Counting the levels of MgH¹²⁺ under −8 at R = 2.5

An electron in ℝ³ has H = −½Δ − 12/r_A − 1/r_B in atomic units, with A and B fixed 2.5 apart. How many states, not counting spin, lie below E = −8?

Intervals for energies are rounded outwards (lower ends down, upper ends up). The percentage comes from the printed numbers.

The united atom, of charge 13, has n < 13/4 there, or 1 + 4 + 9 = 14 states. The classical phase space holds 9.75. None of this is a proof.

With ξ = (r_A+r_B)/2.5, η = (r_B−r_A)/2.5 and axial angular momentum ±m, 2r_Ar_B(H + 8) splits into
X = −∂(ξ²−1)∂ + m²/(ξ²−1) + 25(ξ²−1) − 32.5ξ and Y = −∂(1−η²)∂ + m²/(1−η²) + 25(1−η²) − 27.5η.
Its positive prefactor keeps the number of negative directions, so each pair of eigenvalues with αᵢ + βⱼ < 0 is one level under −8, whose united-atom name has l = j+m and n = i+l+1. On Laguerre and Legendre series X and Y are diagonal plus squares. Dropping all squares gives αᵢ ≥ 10(2i+m+1) − m²/4 − 39.8125 and βⱼ ≥ l(l+1) − 27.5. Keeping the squares among the first N and L coefficients raises these floors, and setting the other coefficients to zero gives ceilings. That brackets the number of levels at each m:
N | L | m=0 | m=1 | m=2 | m≥3 | states | time
0 | 0 | 0–18 | 0–12 | 0–6 | 0–3 | 0–60 | 1 ms
2 | 3 | 3–13 | 1–7 | 0–2 | 0–1 | 5–33 | 3 ms
3 | 5 | 4–9 | 2–4 | 1 | 0 | 10–19 | 4 ms
4 | 7 | 6 | 3 | 1 | 0 | 14 | 5 ms

Here are the eigenvalues, each certified to a unit in its last place, and the last β with which each α has a negative sum. All of them grow with m, so the first empty m ends the list.
m = 0: α = −25.0, −7.3, 14.5, 39.5, …; β = −15.9, 5.8, 23.3, 32.0, …. −25.0 pairs up to 23.3 (1sσ to 3dσ); −7.3 pairs up to 5.8 (2sσ, 3pσ); 14.5 pairs up to −15.9 (3sσ).
m = 1: α = −17.3, 2.7, 26.2, …; β = −4.1, 15.7, 30.6, …. −17.3 pairs up to 15.7 (2pπ, 3dπ); 2.7 pairs up to −4.1 (3pπ).
m = 2: α = −9.3, 12.6, …; β = 7.8, 25.8, …. −9.3 pairs up to 7.8 (3dδ).
m = 3: α = −1.2, …; β = 20.1, …. No sum is negative.
That makes exactly 6 + 2×(3 + 1) = 14 states.

The last level in is 3sσ, in [−8.31, −8.30], and the first out is 4fσ, in [−5.47, −5.46]. Phase space was 30% too low.

At R = 1.25, X's last terms become 6.25(ξ²−1) − 16.25ξ, and Y's 6.25(1−η²) − 13.75η.
m = 0: α = −14.1, −5.9, 6.0, 20.5, …; β = −7.3, 4.5, 12.4, 17.1, …. −14.1 pairs up to 12.4 (1sσ to 3dσ); −5.9 pairs up to 4.5 (2sσ, 3pσ); 6.0 pairs up to −7.3 (3sσ).
m = 1: α = −11.3, −0.8, 12.5, …; β = −0.5, 9.7, 16.9, …. −11.3 pairs up to 9.7 (2pπ, 3dπ); −0.8 pairs up to −0.5 (3pπ).
m = 2: α = −8.1, 4.1, …; β = 6.7, 16.1, …. −8.1 pairs up to 6.7 (3dδ).
m = 3: α = −4.8, …; β = 14.6, …. No sum is negative.
That makes exactly 6 + 2×(3 + 1) = 14 states.

At R = 5, X's last terms become 100(ξ²−1) − 65ξ, and Y's 100(1−η²) − 55η.
m = 0: α = −47.4, −9.8, 31.9, 77.1, …; β = −33.3, 8.3, 45.8, 70.8, …. −47.4 pairs up to 45.8 (1sσ to 3dσ); −9.8 pairs up to 8.3 (2sσ, 3pσ); 31.9 pairs up to −33.3 (3sσ).
m = 1: α = −29.6, 10.1, 53.6, …; β = −11.6, 28.1, 63.3, …. −29.6 pairs up to 28.1 (2pπ, 3dπ); 10.1 pairs up to −11.6 (3pπ).
m = 2: α = −11.8, 30.0, …; β = 10.3, 47.9, …. −11.8 pairs up to 10.3 (3dδ).
m = 3: α = 6.2, …; β = 32.2, …. No sum is negative.
That makes exactly 6 + 2×(3 + 1) = 14 states.